Is there a gap in a four-state chain with the moves 01 ↔ 02, 11 ↔ 30 and 13 ↔ 31?

Each site of an infinite chain has the states |0⟩, |1⟩, |2⟩, |3⟩, and H = Σhᵢ, where hᵢ acts on 2 consecutive sites as P₁ + 3P₂ + 2P₃ + 2P₄, with orthogonal projectors on
P₁: 2|01⟩ − 3|02⟩
P₂: 2|11⟩ − 3|30⟩
P₃: 2|13⟩ − 3|31⟩
P₄: the span of |12⟩, |20⟩, |33⟩
Bound Δ, the infimum of the positive spectrum over all finite defects and domain walls between zero-energy states.

All bounds are rounded outwards (lower ones down, upper ones up). The percentage width comes from the printed bounds, as does the percentage after “at least”, which is rounded down.

The moves conserve the count N(1) + N(2) + 2N(3). Up to period 3, the repeating patterns on which no term acts are 0, 2, 23 and 223.

Upper bounds. H maps a finite defect in such patterns only to other shapes and positions of it, and any positive level among these is at least Δ. A search of hundreds of defects for low levels gave these examples:
- …000 1 000… and …000 2 000… form a closed class, which stays in place. On it 13H = [[4,−6], [−6,35]]. Here the lowest level is (39 − √1105)/26 ≤ 0.2215.
- …000 13 222…, …000 23 222… and …000 31 222… form a closed class, which stays in place. On it 13H = [[12,−6,−12], [−6,9,0], [−12,0,44]]. Here the lowest level is at most 0.2116, a root of 169x³ − 845x² + 852x − 144.
- …000 13 000… belongs to a closed class of 9 shapes, which stays in place. Here the lowest level is at most 0.0377152.

On 3 sites, h₁+h₂ splits the strings on which it acts into connected classes. Those with the lowest nonzero levels are:
001 002 (and 1 more with this spectrum): [[4,−6], [−6,9]]/13, eigenvalues 0, 1
010 020: [[4,−6], [−6,35]]/13, characteristic polynomial 13x² − 39x + 8, eigenvalues (39 − √1105)/26, (39 + √1105)/26
011 021 030: [[16,−6,−18], [−6,9,0], [−18,0,27]]/13, characteristic polynomial x(169x² − 676x + 459), eigenvalues 0, (26 − √217)/13, (26 + √217)/13
012 022: [[30,−6], [−6,9]]/13, characteristic polynomial 13x² − 39x + 18, eigenvalues (39 − 3√65)/26, (39 + 3√65)/26
013 023 031: [[12,−6,−12], [−6,9,0], [−12,0,18]]/13, characteristic polynomial x(169x² − 507x + 306), eigenvalues 0, (39 − 3√33)/26, (39 + 3√33)/26
111 112 130 301 302 310: [[24,0,−18,−18,0,0], [0,38,0,0,−18,0], [−18,0,35,0,0,−12], [−18,0,0,31,−6,0], [0,−18,0,−6,36,0], [0,0,−12,0,0,18]]/13, eigenvalues 0.0405, 1.10, 1.47, 2.80, …
113 131 303 311 330: [[20,−12,−18,0,0], [−12,26,0,−12,0], [−18,0,27,0,0], [0,−12,0,30,−18], [0,0,0,−18,53]]/13, eigenvalues 0.0315, 1.09, 2.45, 3.51, …
132 312: [[8,−12], [−12,44]]/13, characteristic polynomial 13x² − 52x + 16, eigenvalues (26 − 6√13)/13, (26 + 6√13)/13

Lower bounds. Let εₘ be the least nonzero level of m consecutive terms with open ends. Terms more than 1 apart commute, so their products are ≥ 0, and ‖h‖ ≤ 3. Squaring the block and adding its translates, as Knabe did, then gives Δ ≥ (mεₘ − 3)/(m − 1), which no length below makes positive. More flexibly, a semidefinite program makes Σᵢⱼhᵢhⱼ/(m − |i − j|) − γΣhᵢ/m + Y⊗1 − 1⊗Y ≥ 0 on the block, where Y acts on the excited states of m − 1 terms, within each class of strings that they connect. Over all translates Y cancels and only distant products are missing, so H² ≥ γH and Δ ≥ γ.
m | largest matrix | εₘ ≥ | in the class of | unknowns in Y | γ | seconds
2 | 6 | 0.0314 | 113 | 6 | fails (≈ −1.2) | 0.04
3 | 19 | 0.0238 | 0113 | 78 | fails (≈ −0.0038) | 0.1
4 | 64 | 0.0238 | 00113 | 720 | 0.0377151 | 2
5 | 222 | 0.0238 | 000113 | – | not run | 0.6

What mattered at m = 4. Each version of that inequality is limited by a worst block state (uncertified), whose products at distance 0, 1, … add up to about the best γ, in units of its energy. With Y = 0 it has ≈0, ≈0, 57, 43% of its energy on successive terms (averaged over degenerate states), whereas Y forces equal shares.
version | % of its energy in the leading parts of h | products by distance | γ
Y = 0 | P₂: 39, P₄: 37, P₃: 24 | 2.387, −3.136, ≈0, ≈0 | none
no products beyond distance 1 | P₁: 66, P₂: 18, P₄: 16, the rest: <1 | 1.519, −1.819 | none
full | P₁: 77, P₂: 14, P₄: 9, the rest: <1 | 1.3801, −1.5671, 0.2222, 0.0025 | 0.0377151

So 0.0377151 ≤ Δ ≤ 0.0377152, a width of under 0.001% of the upper bound. The level ε₅ ≤ 0.0239, with ≈0, ≈0, 1, 59, 40% of its energy on successive terms (averaged over its degenerate states), lies at least 36% below Δ: the ends put it inside the bulk gap.